Bound states of a network with eight attractive vertices and two leads

The wires are AB, AC, AL, BD, BJ, EG, JK of length 1; CF, DE, EH, GI, HJ, KL of length 2. Half-infinite leads start at B and G. A continuous ψ has the energy ∫ψ′² + Σαψ(vertex)², with α = −2 at C, D, F, G, H, J, K and L; α = 0 at A, B, E and I. Count the levels λ = −κ² below the continuum, and bound them.

Bounds on λ and κ are rounded outwards (lower ones down, upper ones up), and for the supersolution κ coth κℓ is rounded down and κ/sinh κℓ up. Percentages and factors come from the printed bounds, and are rounded up.

For given vertex values, named after the vertices, the least energy is approached with ψ linear on the wires and nearly constant on the leads:

3A² + 3B² − C²/2 − D²/2 + 2E² − 3F²/2 − G²/2 − H² + I²/2 + J²/2 − K²/2 − L²/2 − 2AB − 2AC − 2AL − 2BD − 2BJ − CF − DE − 2EG − EH − GI − HJ − 2JK − KL
= −(3/2)(F + C/3)² − (1/3)(C + 3A)² + (1/2)(I − G)² − (G + E)² + 6(A − B/6 − L/6)² − (1/2)(D + 2B + E)² + (7/2)(E + 2B/7 − H/7)² − (15/14)(H − 2B/15 + 7J/15)² + (137/30)(B − 32J/137 − 5L/137)² + (199/411)(J − 411K/199 − 16L/199)² − (1021/398)(K + 231L/1021)² − (556/1021)L².

With seven negative squares, there are exactly seven negative levels.

Cutting every wire at its midpoint lowers all levels, and forcing ψ = 0 at a vertex's neighbours raises the lowest. Either way, each attractive vertex is left at the centre of a star, whose κ solves one equation.

vertex | cut star | pinned star
C, D, K, L | κ[tanh(κ/2) + tanh(κ)] = 2, κ ≤ 1.362 | κ[coth(κ) + coth(2κ)] = 2, κ ≥ 0.742
F | κ[tanh(κ)] = 2, κ ≤ 2.066 | κ[coth(2κ)] = 2, κ ≥ 1.99
G | κ[1 + tanh(κ/2) + tanh(κ)] = 2, κ ≤ 0.926 | κ[1 + coth(κ) + coth(2κ)] = 2, κ ≥ 0.368
H | κ[2 tanh(κ)] = 2, κ ≤ 1.2 | κ[2 coth(2κ)] = 2, κ ≥ 0.957
J | κ[2 tanh(κ/2) + tanh(κ)] = 2, κ ≤ 1.107 | unbound: Σ1/ℓ = 5/2 ≥ 2

So −4.27 ≤ λ₁ ≤ −3.96.

For given vertex values, the least energy plus κ²∫ψ² is a quadratic form. Its matrix Q has the diagonal α + κ×(leads) + Σκ coth κℓ and the off-diagonals −κ/sinh κℓ. At κ = 2.01, (κ coth κℓ, κ/sinh κℓ) is (2.083, 0.549) for ℓ = 1; (2.011, 0.073) for ℓ = 2. Rounded down and applied to (1, 1, 1, 1, 1, 20, 1, 1, 1, 1, 1, 1), Q gives

A: 6.249×1 − 0.549×(1 + 1 + 1) = 4.602
B: 8.259×1 − 0.549×(1 + 1 + 1) = 6.612
C: 2.094×1 − 0.549×1 − 0.073×20 = 0.085
D: 2.094×1 − 0.549×1 − 0.073×1 = 1.472
E: 6.105×1 − 0.073×(1 + 1) − 0.549×1 = 5.41
F: 0.011×20 − 0.073×1 = 0.147
G: 4.104×1 − 0.549×1 − 0.073×1 = 3.482
H: 2.022×1 − 0.073×(1 + 1) = 1.876
I: 2.011×1 − 0.073×1 = 1.938
J: 4.177×1 − 0.549×(1 + 1) − 0.073×1 = 3.006
K: 2.094×1 − 0.549×1 − 0.073×1 = 1.472
L: 2.094×1 − 0.549×1 − 0.073×1 = 1.472

Such a positive vector with no negative row (a supersolution) makes Q positive semidefinite, so λ₁ ≥ −4.0401. In general Q has one negative pivot for each level below −κ². Take the pivots from A to L.

At κ = 2.002 they are 6.23, 8.18, 2.03, 2.04, 6.08, 0.00070, 4.03, 2.01, 2.00, 4.12, 2.01, 2.02, and at 2.001 the negative one is F's −0.00030, so −4.0081 ≤ λ₁ ≤ −4.0040.
At κ = 1.149 they are 4.22, 5.21, 0.418, 0.451, 3.63, −0.958, 1.55, 0.328, 1.14, 1.65, 0.180, 0.0029, and at 1.148 the negative ones are F's −0.96 and L's −0.0063, so −1.3203 ≤ λ₂ ≤ −1.3179.
At κ = 0.998 they are 3.94, 4.75, 0.156, 0.188, 2.98, −1.47, 1.10, 0.040, 0.956, −0.971, 1.09, 0.0044, and at 0.997 the negative ones are F's −1.5, J's −1.1 and L's −0.0062, so −0.9961 ≤ λ₃ ≤ −0.9940.
At κ = 0.907 they are 3.78, 4.49, 0.0051, −0.258, 3.53, 0.022, −20.7, 0.056, 0.740, −1.03, 0.962, 0.112, and at 0.906 the negative ones are D's −0.40, F's −0.11, J's −9.9 and L's −0.00049, so −0.8227 ≤ λ₄ ≤ −0.8208.
At κ = 0.881 they are 3.74, 4.41, −0.037, 0.051, 1.23, −4.52, 0.946, −0.147, 0.833, 2.08, −0.194, 0.0043, and at 0.88 the negative ones are C's −0.038, F's −5.3, H's −0.15, K's −0.20 and L's −0.016, so −0.7762 ≤ λ₅ ≤ −0.7744.
At κ = 0.641 they are 3.40, 3.78, −0.393, −0.339, 3.07, −0.864, 0.238, −0.610, 0.183, 0.791, −1.22, 0.0027, and at 0.64 the negative ones are C's −0.39, D's −0.34, F's −0.87, H's −0.61, K's −1.3 and L's −0.0018, so −0.4109 ≤ λ₆ ≤ −0.4096.
At κ = 0.599 they are 3.35, 3.68, −0.448, −0.395, 2.96, −0.920, 0.135, −0.735, −0.265, 1.43, −0.784, 0.0014, and at 0.598 the negative ones are C's −0.45, D's −0.40, F's −0.92, H's −0.74, I's −0.28, K's −0.79 and L's −0.0024, so −0.3589 ≤ λ₇ ≤ −0.3576.

Against those upper bounds, κ² of the deepest cut stars overstates the binding energies by at most 6.7%, 41%, 87%, a factor of 2.3, a factor of 2.4, a factor of 3.6 and a factor of 3.5, and the supersolution, with κ set just above the numerical ground state's, overstates the first by at most 0.91%.